Consistent marginals for the spin-½ Heisenberg polyacene strip

Each cell n ∈ ℤ has spins aₙ, bₙ, cₙ and dₙ of length ½ (ħ = 1), and

H = Σₙ [aₙ·cₙ + bₙ·dₙ + cₙ·aₙ₊₁ + dₙ·bₙ₊₁ + 2 aₙ·bₙ].

Bound the ground-state energy per cell, e, by requiring a cluster's density matrix to look translation invariant.

Gaps and percentages come from the printed, rounded numbers, unless stated otherwise.

On the consecutive sites b₁, c₁, d₁, a₂, b₂, c₂, d₂ (written b₁…d₂), sharing each term equally among its copies gives

K = a₂·c₂ + (1/2) (b₁·d₁ + b₂·d₂) + c₁·a₂ + d₁·b₂ + 2 a₂·b₂,

whose translates add up to H. The sectors of K begin at −2.4941 for total spin ½ (14 multiplets), −2.308 for 3/2 (14), −1.551 for 5/2 (6) and 1.5 for 7/2 (1). So e ≥ −2.4941 (bounds are verified and rounded outwards). Averaged over translations, the true state has the same reduced density matrix (marginal) on b₁c₁d₁ and b₂c₂d₂, and minimizing ⟨K⟩ under that condition raises the bound to −2.4551. To see what matters, each row below requires one more operator to have the same mean on all its copies in the cluster. Each was picked for its gain and simplicity, from up to 13 tried at that step.

operator | copies' means in the previous optimal density matrix | e ≥ | part of the full gain so far | lost if only this row is dropped (from unrounded values)
bₙ·dₙ | −0.57, −0.37 | −2.4589 | 90% | 69%
bₙ·cₙ | 0.211, 0.234 | −2.4559 | 98% | 2%
cₙ·dₙ | −0.331, −0.358 | −2.4551 | 100% | 2%

The multipliers of these conditions add terms that cancel between translates. Rounded, they give the certificate

K′ = a₂·c₂ + 0.2 b₁·d₁ + 0.8 b₂·d₂ + c₁·a₂ + d₁·b₂ + 2 a₂·b₂ − 0.2 b₁·c₁ + 0.2 b₂·c₂ + 0.1 c₁·d₁ − 0.1 c₂·d₂.

The sectors of K′ begin at −2.4561 for total spin ½, −2.308 for 3/2, −1.656 for 5/2 and 1.5 for 7/2. So e ≥ −2.4561. The last row's −2.4551 uses the multipliers before rounding, in a separate certificate.

Matrix-product states of bond dimension χ give e ≤ −2.088 (χ = 2), −2.312 (χ = 4), −2.345 (χ = 8) and −2.353 (χ = 16 to 32). The best product state found has −1.500, so the correlation energy is about 0.853. The table's three lower bounds impose no condition, equal means for the terms of H, and equal marginals. The gap from the third to −2.353 is given relative to the correlation energy.

best cluster tried of each length | states | no condition | terms of H | marginals | gap | time
c₁…d₂ | 64 | −2.5 | −2.5 | −2.5 | 17% | 0.03 s
b₁…d₂ | 128 | −2.4941 | −2.4589 | −2.4551 | 12% | 0.05 s
a₁…d₂ | 256 | −2.628 | −2.454 | −2.452 | 12% | 0.2 s
c₁…c₃ | 512 | −2.473 | −2.431 | −2.409 | 6.6% | 0.1 s
b₁…c₃ | 1024 | −2.523 | −2.409 | −2.390 | 4.3% | 0.4 s
b₁…d₃ | 2048 | −2.450 | −2.398 | −2.387 | 4.0% | 0.8 s
a₁…d₃ | 4096 | −2.515 | −2.395 | −2.387 | 4.0% | 5 s

Hence −2.387 ≤ e ≤ −2.353. The lower bound comes from the marginals on b₁…d₃, by a separate certificate that is not printed. On a₁…d₃, operators outside H close 19% of the gap left at −2.395.

uncertified mean | optimum on 7 spins | on 12 | trial state
aₙ·cₙ | −0.400 | −0.366 | −0.351
bₙ·dₙ | −0.396 | −0.366 | −0.351
cₙ·aₙ₊₁ | −0.396 | −0.366 | −0.351
dₙ·bₙ₊₁ | −0.401 | −0.366 | −0.351
aₙ·bₙ | −0.432 | −0.462 | −0.474
bₙ·cₙ | 0.222 | 0.219 | 0.213
cₙ·dₙ | −0.338 | −0.331 | −0.355

The optimum has entropy 1.00 bits on b₁…d₂ but 1.96 on b₁c₁d₁, a drop that no translation-invariant state can have. On a₁…d₃ the drop is 1.9 bits.

With coefficient g on O = aₙ·bₙ, equal marginals within b₁…d₃ and freshly optimized trial states with χ ≤ 16 give:

g | e ≥ | e ≤ | product state | gap | ⟨O⟩ at the optimum | in the trial state
0.5 | −1.903 | −1.824 | −1.125 | 11% | −0.140 | −0.197
1 | −2.009 | −1.953 | −1.250 | 8.0% | −0.278 | −0.313
2 | −2.387 | −2.353 | −1.500 | 4.0% | −0.462 | −0.475
3 | −2.907 | −2.882 | −1.750 | 2.2% | −0.568 | −0.575
4 | −3.509 | −3.490 | −2.000 | 1.3% | −0.631 | −0.636